Rotating before bounding: six Pauli strings on five qubits

Each site has a spin ½ with Pauli matrices X, Y, Z, and a string is a product of these. Enclose the lowest eigenvalue E₀ of
  (a) H = 2Z₂ + 2Z₅ + 3Y₂X₅ − X₃Z₅ + 2Z₁X₂X₃ − 3Y₂Z₄Y₅
  (b) H = Z₂ + 2Z₅ − 2Y₂X₅ − X₃Z₅ − 2Z₁X₂X₃ − Y₂Z₄Y₅

Bounds, including intermediate ones, are rounded outwards (lower ones down, upper ones up). Percentages come from the rounded numbers as printed.

(a) A sum Σ aP of mutually anticommuting strings squares to Σ a², so it is at least −√(Σ a²). Splitting the terms into such groups,
  2Z₂ + 2Z₁X₂X₃ + 3Y₂X₅ − 3Y₂Z₄Y₅ ≥ −√(4 + 4 + 9 + 9) = −√26
  2Z₅ − X₃Z₅ ≥ −3 (term by term)
and E₀ ≥ −3 − √26 ≥ −8.0991.

A unitary U = exp(iθG/2) keeps the spectrum but changes this bound, so G and θ can be chosen to improve it. A string P that anticommutes with G becomes U†PU = cP + i·sPG, where c = cos θ and s = sin θ. G = Y₂Z₄X₅ with c = 0.96, s = 0.28 sends
  2Z₂ → 1.92Z₂ + 0.56X₂Z₄X₅, 2Z₅ → 1.92Z₅ − 0.56Y₂Z₄Y₅, −X₃Z₅ → −0.96X₃Z₅ + 0.28Y₂X₃Z₄Y₅, 2Z₁X₂X₃ → 1.92Z₁X₂X₃ − 0.56Z₁Z₂X₃Z₄X₅, −3Y₂Z₄Y₅ → −2.88Y₂Z₄Y₅ − 0.84Z₅
and gives H′ = 1.92Z₂ + 0.56X₂Z₄X₅ + 1.08Z₅ − 3.44Y₂Z₄Y₅ + 3Y₂X₅ − 0.96X₃Z₅ + 0.28Y₂X₃Z₄Y₅ + 1.92Z₁X₂X₃ − 0.56Z₁Z₂X₃Z₄X₅.
G = Y₂Y₅ with c = 0.96, s = 0.28 sends
  1.92Z₂ → 1.8432Z₂ + 0.5376X₂Y₅, 1.08Z₅ → 1.0368Z₅ + 0.3024Y₂X₅, 3Y₂X₅ → 2.88Y₂X₅ − 0.84Z₅, −0.96X₃Z₅ → −0.9216X₃Z₅ − 0.2688Y₂X₃X₅, 1.92Z₁X₂X₃ → 1.8432Z₁X₂X₃ − 0.5376Z₁Z₂X₃Y₅
and gives H″ = 1.8432Z₂ + 0.5376X₂Y₅ + 0.56X₂Z₄X₅ + 0.1968Z₅ + 3.1824Y₂X₅ − 3.44Y₂Z₄Y₅ − 0.9216X₃Z₅ − 0.2688Y₂X₃X₅ + 0.28Y₂X₃Z₄Y₅ + 1.8432Z₁X₂X₃ − 0.5376Z₁Z₂X₃Y₅ − 0.56Z₁Z₂X₃Z₄X₅.

Grouping again,
  1.8432Z₂ + 1.8432Z₁X₂X₃ + 3.1824Y₂X₅ − 3.44Y₂Z₄Y₅ ≥ −5.363
  −0.2688Y₂X₃X₅ + 0.56X₂Z₄X₅ − 0.56Z₁Z₂X₃Z₄X₅ − 0.9216X₃Z₅ ≥ −1.245
  0.1968Z₅ + 0.5376X₂Y₅ − 0.5376Z₁Z₂X₃Y₅ + 0.28Y₂X₃Z₄Y₅ ≥ −0.834
so E₀ ≥ −7.442.

For an upper bound, use the original H and start from the uniform mixture with Z₂ = X₃ = Z₅ = −1. Apply U in turn for
  G = Z₁Y₂X₃, c₁ = 21/29, s₁ = −20/29
  G = Y₂Y₅, c₂ = 15/17, s₂ = −8/17
  G = Y₂Z₄X₅, c₃ = 15/17, s₃ = −8/17
Only products of the fixed strings have nonzero means in the starting state, so ⟨Z₂⟩ = −c₁c₂c₃ = −4725/8381, ⟨Z₅⟩ = −c₂c₃ = −225/289, ⟨Y₂X₅⟩ = s₂ = −8/17, ⟨X₃Z₅⟩ = c₂c₃ = 225/289, ⟨Z₁X₂X₃⟩ = s₁c₂c₃ = −4500/8381, ⟨Y₂Z₄Y₅⟩ = −c₂s₃ = 120/289. This gives ⟨H⟩ = 2·(−4725/8381) + 2·(−225/289) + 3·(−8/17) − 225/289 + 2·(−4500/8381) − 3·(120/289) ≤ −7.1944.

Hence −7.442 ≤ E₀ ≤ −7.1944, a gap of 3.4% of the trial energy's depth below the spectrum's mean (at 0). Numerically (uncertified) E₀ ≈ −7.2091, so the lower bound has 94% of the slack.

(b) Grouping the terms,
  Z₂ − 2Z₁X₂X₃ − 2Y₂X₅ − Y₂Z₄Y₅ ≥ −√(1 + 4 + 4 + 1) = −√10
  2Z₅ − X₃Z₅ ≥ −3 (term by term)
and E₀ ≥ −3 − √10 ≥ −6.1623.

G = Y₂Y₅ with c = 0.6, s = 0.8 sends
  Z₂ → 0.6Z₂ + 0.8X₂Y₅, 2Z₅ → 1.2Z₅ + 1.6Y₂X₅, −2Y₂X₅ → −1.2Y₂X₅ + 1.6Z₅, −X₃Z₅ → −0.6X₃Z₅ − 0.8Y₂X₃X₅, −2Z₁X₂X₃ → −1.2Z₁X₂X₃ + 1.6Z₁Z₂X₃Y₅
and gives H′ = 0.6Z₂ + 0.8X₂Y₅ + 2.8Z₅ + 0.4Y₂X₅ − 0.6X₃Z₅ − 0.8Y₂X₃X₅ − 1.2Z₁X₂X₃ + 1.6Z₁Z₂X₃Y₅ − Y₂Z₄Y₅.

Grouping again,
  0.6Z₂ − 1.2Z₁X₂X₃ − 0.8Y₂X₃X₅ ≥ −1.563
  0.4Y₂X₅ − 0.6X₃Z₅ ≥ −0.722
  2.8Z₅ + 0.8X₂Y₅ + 1.6Z₁Z₂X₃Y₅ − Y₂Z₄Y₅ ≥ −3.47
so E₀ ≥ −5.755.

For an upper bound, use the original H and start from the uniform mixture with Z₁X₂ = X₃ = Z₅ = −1. Apply U in turn for
  G = Y₂Y₅, c₁ = 12/13, s₁ = 5/13
  G = Z₁Y₂X₃, c₂ = 15/17, s₂ = −8/17
  G = Y₂Z₄X₅, c₃ = 40/41, s₃ = −9/41
Then ⟨Z₂⟩ = c₁s₂c₃ = −3840/9061, ⟨Z₅⟩ = −c₁c₃ = −480/533, ⟨Y₂X₅⟩ = s₁ = 5/13, ⟨X₃Z₅⟩ = c₁c₃ = 480/533, ⟨Z₁X₂X₃⟩ = c₁c₂c₃ = 7200/9061, ⟨Y₂Z₄Y₅⟩ = −c₁s₃ = 108/533. This gives ⟨H⟩ = −3840/9061 + 2·(−480/533) − 2·(5/13) − 480/533 − 2·(7200/9061) − 108/533 ≤ −5.6865.

Hence −5.755 ≤ E₀ ≤ −5.6865, a gap of 1.2% of the trial energy's depth below the spectrum's mean (at 0). Numerically E₀ ≈ −5.6935, so the lower bound has 90% of the slack.